Cluster expansion of a lattice gas on the square lattice: how to share the energy among clusters

The infinite square lattice consists of the integer points (x, y), with metric R² = x² + y². Each site has an occupation n = 0 or 1, and H = Σ V nᵢnⱼ + Σ W nᵢnⱼnₖ + Σ Y nᵢnⱼnₖnₗ − Σ μ nᵢ, counting each pair once, with couplings labelled by symmetry class. W₁ acts on every image of the right triangle (0,0), (1,0), (0,1) (4 per site). W₂ acts on every image of the straight row (0,0), (1,0), (2,0) (2 per site). W₃ acts on every image of the right triangle (0,0), (2,0), (0,1) (8 per site). Y acts on every image of the square (0,0), (1,0), (0,1), (1,1) (1 per site).

class | R² | example | pairs per site
1 | 1 | (0,0) to (1,0) | 2
3 | 4 | (0,0) to (2,0) | 2

Bound the ground-state energy per site, E₀, for (V₁, V₃, W₁, W₂, W₃, Y, μ) = (4, 1, 1, 1, −1, −1, 6), (8, 2, −1, 1, −1, 3, 16) and (4, 1, 1, 1, −1, −1, 3).

With spatial averages θ = ⟨n⟩, P = ⟨nᵢnⱼ⟩, T = ⟨nᵢnⱼnₖ⟩ and U = ⟨nᵢnⱼnₖnₗ⟩, the energy per site is E = 2V₁P₁ + 2V₃P₃ + 4W₁T₁ + 2W₂T₂ + 8W₃T₃ + YU − μθ. If a cluster's energy ε averages to E over its symmetry images, then E₀ ≥ min ε. Equal shares divide each coefficient by the number of such terms in the cluster. Optimized shares, from a linear program, move weight between terms that are congruent under the lattice's symmetries. Consistent marginals also allow differences of congruent products that are not in H, which average to zero too. Every bound is checked exactly on all states. The clusters need not be nested, and a site's letter also stands for its value.

sites | cluster | terms in θ, P₁, P₃, T₁, T₂, T₃, U | states up to symmetry
6 | a (0,0), b (1,0), c (2,0), d (0,1), e (1,1), f (2,1) | 6, 7, 2, 8, 2, 4, 2 | 24
9 | a (0,0), b (1,0), c (2,0), d (0,1), e (1,1), f (2,1), g (0,2), k (1,2), l (2,2) | 9, 12, 6, 16, 6, 16, 4 | 102
10 | a (−1,0), b (0,0), c (1,0), d (2,0), e (3,0), f (−1,1), g (0,1), k (1,1), l (2,1), m (3,1) | 10, 13, 6, 16, 6, 12, 4 | 288
12 | a (0,−1), b (1,−1), c (−1,0), d (0,0), e (1,0), f (2,0), g (−1,1), k (0,1), l (1,1), m (2,1), o (0,2), p (1,2) | 12, 16, 8, 24, 8, 24, 5 | 570

The 6-site cluster can be checked by hand. The table below lists its states up to symmetry, with their sums of the terms in θ, P₁, P₃, T₁, T₂, T₃, U, and their energies.
For (4, 1, 1, 1, −1, −1, 6), equal shares for (θ, P₁, P₃, T₁, T₂, T₃, U) are (−1, 8/7, 1, 1/2, 1, −2, −1/2), which gives ε₁ ≥ −54/7. Adding (19/42)(a + c + d + f) − (19/21)(b + e) − (17/21)(ab + bc + de + ef) + (34/21)(ad + cf), which averages to 0, gives ε₁′ ≥ −8/3.
For (8, 2, −1, 1, −1, 3, 16), equal shares are (−8/3, 16/7, 2, −1/2, 1, −2, 3/2), which gives ε₂ ≥ −212/21. Adding (19/168)(a + c + d + f) − (19/84)(b + e) − (11/14)(ab + bc + de + ef) + (11/7)(ad + cf) − (3/56)(abd + ade + bcf + cef) + (3/56)(abe + bce + bde + bef), which averages to 0, gives ε₂′ ≥ −13/2.
For (4, 1, 1, 1, −1, −1, 3), equal shares are (−1/2, 8/7, 1, 1/2, 1, −2, −1/2), which gives ε₃ ≥ −40/7. Adding (1/6)(a + c + d + f) − (1/3)(b + e) − (17/21)(ab + bc + de + ef) + (163/84)(ad + cf) − (9/14)be, which averages to 0, gives ε₃′ ≥ −7/6.

abcdef | sums of its terms | 14ε₁ | 42ε₁′ | 42ε₂ | 56ε₂′ | 14ε₃ | 12ε₃′
000000 | 0, 0, 0, 0, 0, 0, 0 | 0 | 0 | 0 | 0 | 0 | 0
000001 | 1, 0, 0, 0, 0, 0, 0 | −14 | −23 | −112 | −143 | −7 | −4
000010 | 1, 0, 0, 0, 0, 0, 0 | −14 | −80 | −112 | −162 | −7 | −10
000011 | 2, 1, 0, 0, 0, 0, 0 | −12 | −89 | −128 | −221 | 2 | −10
000101 | 2, 0, 1, 0, 0, 0, 0 | −14 | −4 | −140 | −174 | 0 | 4
000111 | 3, 2, 1, 0, 1, 0, 0 | 18 | −14 | −18 | −112 | 39 | 14
001001 | 2, 1, 0, 0, 0, 0, 0 | −12 | 70 | −128 | −70 | 2 | 29
001010 | 2, 0, 0, 0, 0, 0, 0 | −28 | −103 | −224 | −305 | −14 | −14
001011 | 3, 2, 0, 1, 0, 0, 0 | −3 | 25 | −165 | −179 | 18 | 29
001100 | 2, 0, 0, 0, 0, 0, 0 | −28 | −46 | −224 | −286 | −14 | −8
001101 | 3, 1, 1, 0, 0, 1, 0 | −40 | 5 | −240 | −213 | −19 | 13
001110 | 3, 1, 0, 0, 0, 0, 0 | −26 | −112 | −240 | −364 | −5 | −14
001111 | 4, 3, 1, 1, 1, 1, 0 | −1 | 16 | −139 | −182 | 27 | 29
010010 | 2, 1, 0, 0, 0, 0, 0 | −12 | −112 | −128 | −196 | 2 | −14
010011 | 3, 2, 0, 1, 0, 0, 0 | −3 | −100 | −165 | −280 | 18 | −8
010101 | 3, 0, 1, 0, 0, 0, 0 | −28 | −84 | −252 | −336 | −7 | −6
010111 | 4, 3, 1, 2, 1, 0, 0 | 34 | −4 | −76 | −196 | 62 | 22
011011 | 4, 4, 0, 4, 0, 0, 1 | 29 | 49 | −85 | −126 | 57 | 41
011101 | 4, 2, 1, 1, 0, 1, 0 | −31 | −40 | −277 | −322 | −3 | 13
011110 | 4, 3, 0, 2, 0, 0, 0 | 6 | −88 | −202 | −364 | 34 | −2
011111 | 5, 5, 1, 5, 1, 1, 1 | 38 | 61 | −80 | −154 | 73 | 47
101101 | 4, 2, 2, 0, 0, 4, 0 | −108 | −112 | −424 | −364 | −80 | −14
101111 | 5, 4, 2, 2, 1, 4, 0 | −62 | −80 | −344 | −364 | −27 | 8
111111 | 6, 7, 2, 8, 2, 4, 2 | 14 | 42 | −126 | −168 | 56 | 48

For (4, 1, 1, 1, −1, −1, 6), take particles only where 2x + y ≡ 0, 1 mod 4 (4-site cell). Its moments (θ, P₁, P₃, T₁, T₂, T₃, U) are (1/2, 1/8, 1/4, 0, 0, 1/8, 0), so E₀ ≤ −5/2. The table gives a lowest state of each cluster under equal shares, and its lower bounds. Gaps, in brackets, are relative to the ordering energy (a uniformly random configuration’s energy minus this one’s), −13/16 + 5/2 = 27/16. Consistent marginals gain nothing over optimized shares on these clusters.

sites | lowest state | equal | optimized
6 | 101101 | −54/7 (309%) | −8/3 (9.9%)
9 | 111101111 | −11/3 (69%) | −5/2
10 | 1010110101 | −374/65 (193%) | −8/3 (9.9%)
12 | 000110100111 | −17/6 (20%) | −5/2

So E₀ = −5/2. On 6 sites equal shares pick 101101, which, averaged over the cluster's symmetries, gives ⟨ad⟩ = 1 but ⟨ab⟩ = 0, although these are congruent.

For (8, 2, −1, 1, −1, 3, 16), take particles only where x + y ≡ 0 mod 2 (2-site √2×√2 cell). Its moments are (1/2, 0, 1/2, 0, 0, 0, 0), so E₀ ≤ −6. Gaps, in brackets, are relative to the ordering energy, −65/16 + 6 = 31/16. Consistent marginals gain nothing over optimized shares on these clusters.

sites | lowest state | equal | optimized
6 | 101101 | −212/21 (211%) | −13/2 (26%)
9 | 111101111 | −65/9 (63%) | −6
10 | 1010110101 | −1672/195 (133%) | −13/2 (26%)
12 | 010101100111 | −7 (52%) | −6

So E₀ = −6.

For (4, 1, 1, 1, −1, −1, 3), take particles only where x − y ≡ 0 mod 3 (3-site cell). Its moments are (1/3, 0, 0, 0, 0, 0, 0), so E₀ ≤ −1. Gaps, in brackets, are relative to the ordering energy, 11/16 + 1 = 27/16. Consistent marginals gain nothing over optimized shares on these clusters.

sites | lowest state | equal | optimized
6 | 101101 | −40/7 (279%) | −7/6 (9.9%)
9 | 010101101 | −5/3 (40%) | −1
10 | 1010110101 | −257/65 (175%) | −7/6 (9.9%)
12 | 000110100111 | −4/3 (20%) | −1

So E₀ = −1.

The linear programs for the two largest clusters took 0.1 s on 10 sites and 0.2 s on 12 sites.